Building a superpotential for a hybrid string potential for strangeonium, one function at a time

In the continuum in three dimensions, H = −2∇² + V(r), in GeV and GeV⁻¹, for two quarks of mass 0.5, with V(r) = √(1.25 + 0.04r²) + 0.05/r. Bound the lowest level E with ℓ = 2 and with ℓ = 4 by factorizing H. Errors are relative to the kinetic energy.

Bounds are rounded outwards (lower ones down, upper ones up). Errors come from the printed numbers, unless stated otherwise; those marked "under" are worst cases, rounded up.

For ℓ = 2 and any φ(r), let A = d/dr − 3/r + φ. On reduced radial functions H = 2A†A + L, where L = V + 2(φ′ + 6φ/r − φ²), so E ≥ inf L (Barta), as A†A ≥ 0. If the solution of Au = 0 has a finite norm and energy, it gives the upper bound ⟨L⟩. Maximizing inf L is a convex problem. Of 32 candidate terms, each step adds the one that does best and can be rounded and proved in interval arithmetic, with near ties going to the shorter formula. A few of the others, picked by rank, are compared with it, using unrounded and uncertified optima. The tables give each step's bounds, L at a few radii, and the time to round and prove the lower bound. Errors are measured from the middle of the node count's interval.

1. Alone, r/(400 + r²) leaves an error of 1.9%. Using r e^(−0.0025r²) instead would make it 1.4 times as large, and using r/√(400 + r²) instead would make it 2.3 times as large. With φ = 32.6r/(400 + r²), L = 0.05/r + √(1.25 + 0.04r²) + 456.4/(400 + r²) − 2255.92r²/(400 + r²)² ≥ 2.2668, tightest at r ≈ 6.8. Here u = r³ (400 + r²)^(−16.3).
2. Adding r/√(400 + r²) removes 67% of the error. That gain would be 84% as large with r e^(−0.01r²), 14% with e^(−0.05r) and under 1% with 1/r. With φ = 16r/(400 + r²) + 0.807r/√(400 + r²), L = 0.05/r + √(1.25 + 0.04r²) + 11.298/√(400 + r²) + 224/(400 + r²) − 1.302498r²/(400 + r²) − 53.262r²/(400 + r²)^(3/2) − 576r²/(400 + r²)² ≥ 2.2734, tightest at r ≈ 8.0. Here u = r³ (400 + r²)⁻⁸ exp(−0.807√(400 + r²)).
3. Adding r/√(100 + r²) removes 98% of the error. That gain would be 98% as large with r/(100 + r²), 64% with a constant and 53% with 1/r. With φ = −22.4r/(400 + r²) + 1.8297r/√(400 + r²) + 0.4567r/√(100 + r²), φ′ = 22.4(20 + r)(r − 20)/(400 + r²)² + 731.88/(400 + r²)^(3/2) + 45.67/(100 + r²)^(3/2) and L ≥ 2.276515, tightest at r ≈ 5.1 and 8.1.
4. Adding e^(−0.5r) removes 51% of the error. That gain would be 77% as large with 1/(2 + r). With φ = −23r/(400 + r²) + 1.8397r/√(400 + r²) + 0.46731r/√(100 + r²) − 0.0031e^(−0.5r), φ′ = 23(20 + r)(r − 20)/(400 + r²)² + 735.88/(400 + r²)^(3/2) + 46.731/(100 + r²)^(3/2) + 0.00155e^(−0.5r) and L ≥ 2.276556, tightest at r ≈ 4.1 and 7.4.
5. Adding 1/√r removes 80% of the error. That gain would be 76% as large with r e^(−0.25r²). With φ = −21.5r/(400 + r²) + 1.829r/√(400 + r²) + 0.428518r/√(100 + r²) − 0.01495e^(−0.5r) + 0.007256/√r, φ′ = 21.5(20 + r)(r − 20)/(400 + r²)² + 731.6/(400 + r²)^(3/2) + 42.8518/(100 + r²)^(3/2) + 0.007475e^(−0.5r) − 0.003628/r^(3/2) and L ≥ 2.276587, tightest at r ≈ 4.5, 7.2 and 11.

A validated node count gives 2.276594661 < E < 2.276594662, with a kinetic energy near 0.510.
step | lower | error | upper | error | L(3) | L(4.7) | L(6.6) | L(8.6) | L(10) | time
1 | 2.2668 | 1.9% | 2.27746 | 0.17% | 2.2800 | 2.2729 | 2.2669 | 2.2775 | 2.3067 | 10 ms
2 | 2.2734 | 0.63% | 2.276667 | 0.014% | 2.2742 | 2.2767 | 2.2751 | 2.2742 | 2.2823 | 30 ms
3 | 2.276515 | 0.016% | 2.276594750 | 0.000017% | 2.27781 | 2.276524 | 2.276529 | 2.276522 | 2.276528 | 0.1 s
4 | 2.276556 | 0.0076% | 2.2765946671 | 1.1×10⁻⁶% | 2.276818 | 2.276576 | 2.276569 | 2.276587 | 2.276647 | 0.2 s
5 | 2.276587 | 0.0015% | 2.2765946642 | under 7×10⁻⁷% | 2.2766567 | 2.2765878 | 2.2765885 | 2.2765927 | 2.2765901 | 0.3 s

Refitting without one term multiplies the final unrounded error by 58 (r/(400 + r²)), 320 (r/√(400 + r²)), 56 (r/√(100 + r²)), 10 (e^(−0.5r)) and 5.0 (1/√r). At step 4 the dual optimum (uncertified), the lowest-energy distribution that these terms can't rule out, puts probabilities 0.30, 0.67 and 0.03 at r ≈ 4.10, 7.53 and 12.6. Its ⟨r⟩ ≈ 6.65 and ⟨V⟩ ≈ 1.76 compare with the true 6.68 and 1.77.

For ℓ = 4, L = V + 2(φ′ + 10φ/r − φ²).

1. Alone, r/√(400 + r²) leaves an error of 2.8%. Using r/(400 + r²) instead would make it about the same, and using r e^(−0.0025r²) instead would make it 1.5 times as large. With φ = 1.518r/√(400 + r²), L = 0.05/r + √(1.25 + 0.04r²) + 33.396/√(400 + r²) − 4.608648r²/(400 + r²) − 3.036r²/(400 + r²)^(3/2) ≥ 2.826, tightest at r ≈ 2.0 and 13. Here u = r⁵ exp(−1.518√(400 + r²)).
2. Adding r e^(−0.04r²) removes 96% of the error. That gain would be 98% as large with r e^(−0.5r). With φ = 1.4896r/√(400 + r²) + 0.0046r e^(−0.04r²), L = 0.05/r + √(1.25 + 0.04r²) + 0.1012e^(−0.04r²) − 0.000736r²e^(−0.04r²) + 32.7712/√(400 + r²) − 0.00004232r²e^(−0.08r²) − 0.02740864r²e^(−0.04r²)/√(400 + r²) − 4.43781632r²/(400 + r²) − 2.9792r²/(400 + r²)^(3/2) ≥ 2.84584, tightest at r ≈ 6.7 and 10. Here u = r⁵ exp(0.0575e^(−0.04r²) − 1.4896√(400 + r²)).
3. Adding r e^(−0.5r) removes 3.2% of the error. That gain would be 82% as large with r/(4 + r²). With φ = 1.4902r/√(400 + r²) + 0.0057r e^(−0.04r²) − 0.006r e^(−0.5r), φ′ = 596.08/(400 + r²)^(3/2) + 0.000228(25 − 2r²)e^(−0.04r²) + 0.003(r − 2)e^(−0.5r) and L ≥ 2.84587, tightest at r ≈ 6.8 and 10.

A validated node count gives 2.8467688 < E < 2.8467689, with a kinetic energy near 0.741.
step | lower | error | upper | error | L(4) | L(6.8) | L(8.7) | L(10) | L(11) | time
1 | 2.826 | 2.8% | 2.84691 | 0.019% | 2.842 | 2.856 | 2.850 | 2.841 | 2.834 | 20 ms
2 | 2.84584 | 0.13% | 2.846784 | 0.0020% | 2.85334 | 2.84588 | 2.84626 | 2.84591 | 2.84604 | 50 ms
3 | 2.84587 | 0.12% | 2.846783 | 0.0019% | 2.85162 | 2.84596 | 2.84629 | 2.84595 | 2.84603 | 0.1 s

At step 3 the dual optimum (uncertified), the lowest-energy distribution that these terms can't rule out, puts probabilities 0.0012, 0.4254 and 0.5734 at r ≈ 1.150, 6.679 and 10.44. Its ⟨r⟩ ≈ 8.83 and ⟨V⟩ ≈ 2.11 compare with the true 8.82 and 2.11.

These factorizations alone put the excitation energy between 0.56927 and 0.57020.